Six particles of charge −1 and four of charge 1 in a parabolic dot, at coupling 0.02

In the 3D continuum and in oscillator units, H = Σ (pᵢ² + rᵢ²)/2 + 0.02Σ qᵢqⱼ/rᵢⱼ, with each pair counted once, q = −1 for six particles and q = 1 for four, and no exchange symmetry imposed. Bound the lowest energy E.

Final and intermediate bounds are rounded outwards (lower ones down, upper ones up). Gaps come from the printed numbers.

1. Hall and Post's identity. Σ pᵢ² = ((Σ pᵢ)² + Σ (pᵢ − pⱼ)²)/10, and the same holds for positions. A pair has r = rᵢⱼ, −i∇ = (pᵢ − pⱼ)/2 and g = 5qᵢqⱼ times the coupling. H is the centre of mass, at 3/2, plus 1/5 of a sum over pairs of h = −∇² + r²/4 + g/r, with g = 0.1 for 15 −− pairs, 0.1 for six ++ pairs and −0.1 for 24 +− pairs. Replacing each h by its lowest level bounds E from below. That is an s level, so only s levels count here. At g = 0 the first two are 3/2 and 7/2. In the first, ⟨1/r⟩ = √(2/π), which is between 0.79788 and 0.79789, ⟨r⟩ is twice that, and 1/r has the variance 1 − 2/π < 0.3634.

2. Shared kinetic energy and Bazley. An attraction can take a share t of the kinetic energy, which makes a hydrogen atom at −g²/(4t) and leaves an oscillator scaled by √(1 − t). By Cauchy–Schwarz, a repulsion lifts the lowest level by at least g/⟨r⟩, up to the next s level (Bazley).
g = 0.1: h ≥ 1.5 + min(0.1/(2·0.79789), 2) ≥ 1.562665
g = −0.1: h ≥ 1.5·√0.94 − 0.1²/(4·0.06) ≥ 1.412637
So E ≥ 3/2 + 4.2·1.562665 + 4.8·1.412637 ≥ 14.84385.

3. Temple's inequality. In the ground state at g = 0, h has the mean 3/2 + g√(2/π) and the variance g²(1 − 2/π). If the mean is below the second s level, the lowest is at least mean − variance/(second − mean). A repulsion only raises levels, and for an attraction, Weyl's inequality bounds the second s level by the oscillator's second plus the atom's first.
g = 0.1: the second s level is at least 3.5, and the mean is between 1.579788 and 1.579789, so h ≥ 1.579788 − 0.3634·0.1²/(3.5 − 1.579789) ≥ 1.577895.
g = −0.1: the second s level is at least 3.5·√0.96 − 0.1²/(4·0.04) ≥ 3.366, and the mean is between 1.420211 and 1.420212, so h ≥ 1.420211 − 0.3634·0.1²/(3.366 − 1.420212) ≥ 1.418343.
So E ≥ 3/2 + 4.2·1.577895 + 4.8·1.418343 ≥ 14.93520.

4. A squeezed Gaussian. Any state's mean energy bounds E from above. Take the ground state without charges, and multiply the variance of each relative (Jacobi) mode by some u, which makes its energy 0.75(u + 1/u). A pair whose variance is multiplied by s has ⟨1/r⟩ = √(2/π)/√s. A like pair has its group's factor. The variance of a +− pair comes from each particle's offset from its group's centre, with the share (n − 1)/(2n) for a group of n, and the rest from the centres' separation. Take u = 1.005 for the five modes within the negative charges, 0.995 for the three modes within the positive charges and 0.97 for the motion of one sign against the other. A +− pair's variance is then multiplied by (5/12)·1.005 + (3/8)·0.995 + (5/24)·0.97 = 4771/4800.
The relative oscillators give 0.75·(5·(1.005 + 1/1.005) + 3·(0.995 + 1/0.995) + 0.97 + 1/0.97) ≤ 13.500846, and the charges 0.02·√(2/π)·(15/√1.005 + 6/√0.995 − 24/√(4771/4800)) ≤ −0.049391. So E ≤ 3/2 + 13.500846 − 0.049391 ≤ 14.95146.

Result: 14.93520 ≤ E ≤ 14.95146. Relative to the attraction in the free ground state, 24·0.02·√(2/π) ≈ 0.383, the gaps are 28.1% (shared kinetic energy and Bazley) and 4.2% (Temple). So the charges lower the energy from 15.

Second case. H = Σ (pᵢ² + rᵢ²)/2 + 0.05Σ qᵢqⱼ/rᵢⱼ, with each pair counted once, q = −1 for six particles and q = 1 for four, and no exchange symmetry imposed.

1. Hall and Post's identity. H is the centre of mass, at 3/2, plus 1/5 of a sum over pairs of h = −∇² + r²/4 + g/r, with g = 0.25 for 15 −− pairs, 0.25 for six ++ pairs and −0.25 for 24 +− pairs.

2. Shared kinetic energy and Bazley.
g = 0.25: h ≥ 1.5 + min(0.25/(2·0.79789), 2) ≥ 1.65666
g = −0.25: h ≥ 1.5·√0.86 − 0.25²/(4·0.14) ≥ 1.27943
So E ≥ 3/2 + 4.2·1.65666 + 4.8·1.27943 ≥ 14.5992.

3. Temple's inequality.
g = 0.25: the second s level is at least 3.5, and the mean is between 1.69947 and 1.69948, so h ≥ 1.69947 − 0.3634·0.25²/(3.5 − 1.69948) ≥ 1.68685.
g = −0.25: the second s level is at least 3.5·√0.91 − 0.25²/(4·0.09) ≥ 3.165, and the mean is between 1.30052 and 1.30053, so h ≥ 1.30052 − 0.3634·0.25²/(3.165 − 1.30053) ≥ 1.28833.
So E ≥ 3/2 + 4.2·1.68685 + 4.8·1.28833 ≥ 14.7687.

4. A squeezed Gaussian. Take u = 1.01 for the five modes within the negative charges, 0.99 for the three modes within the positive charges and 0.94 for the motion of one sign against the other. A +− pair's variance is then multiplied by (5/12)·1.01 + (3/8)·0.99 + (5/24)·0.94 = 2371/2400.
The relative oscillators give 0.75·(5·(1.01 + 1/1.01) + 3·(0.99 + 1/0.99) + 0.94 + 1/0.94) ≤ 13.50348, and the charges 0.05·√(2/π)·(15/√1.01 + 6/√0.99 − 24/√(2371/2400)) ≤ −0.12728. So E ≤ 3/2 + 13.50348 − 0.12728 = 14.8762.

Result: 14.7687 ≤ E ≤ 14.8762. Relative to the attraction in the free ground state, 24·0.05·√(2/π) ≈ 0.957, the gaps are 28.9% (shared kinetic energy and Bazley) and 11.2% (Temple). So the charges lower the energy from 15.

Third case. H = Σ (pᵢ² + rᵢ²)/2 + 0.1Σ qᵢqⱼ/rᵢⱼ, with each pair counted once, q = −1 for six particles and q = 1 for four, and no exchange symmetry imposed.

1. Hall and Post's identity. H is the centre of mass, at 3/2, plus 1/5 of a sum over pairs of h = −∇² + r²/4 + g/r, with g = 0.5 for 15 −− pairs, 0.5 for six ++ pairs and −0.5 for 24 +− pairs.

2. Shared kinetic energy and Bazley.
g = 0.5: h ≥ 1.5 + min(0.5/(2·0.79789), 2) ≥ 1.81332
g = −0.5: h ≥ 1.5·√0.73 − 0.5²/(4·0.27) ≥ 1.05011
So E ≥ 3/2 + 4.2·1.81332 + 4.8·1.05011 ≥ 14.1564.

3. Temple's inequality.
g = 0.5: the second s level is at least 3.5, and the mean is between 1.89894 and 1.89895, so h ≥ 1.89894 − 0.3634·0.5²/(3.5 − 1.89895) ≥ 1.84219.
g = −0.5: the second s level is at least 3.5·√0.82 − 0.5²/(4·0.18) ≥ 2.822, and the mean is between 1.10105 and 1.10106, so h ≥ 1.10105 − 0.3634·0.5²/(2.822 − 1.10106) ≥ 1.04825, and step 2's value stays.
So E ≥ 3/2 + 4.2·1.84219 + 4.8·1.05011 ≥ 14.2777.

4. A squeezed Gaussian. Take u = 1.02 for the five modes within the negative charges, 0.97 for the three modes within the positive charges and 0.9 for the motion of one sign against the other. A +− pair's variance is then multiplied by (5/12)·1.02 + (3/8)·0.97 + (5/24)·0.9 = 0.97625.
The relative oscillators give 0.75·(5·(1.02 + 1/1.02) + 3·(0.97 + 1/0.97) + 0.9 + 1/0.9) ≤ 13.51190, and the charges 0.1·√(2/π)·(15/√1.02 + 6/√0.97 − 24/√0.97625) ≤ −0.26696. So E ≤ 3/2 + 13.51190 − 0.26696 ≤ 14.7450.

Result: 14.2777 ≤ E ≤ 14.7450. Relative to the attraction in the free ground state, 24·0.1·√(2/π) ≈ 1.91, the gaps are 30.8% (shared kinetic energy and Bazley) and 24.5% (Temple). So the charges lower the energy from 15.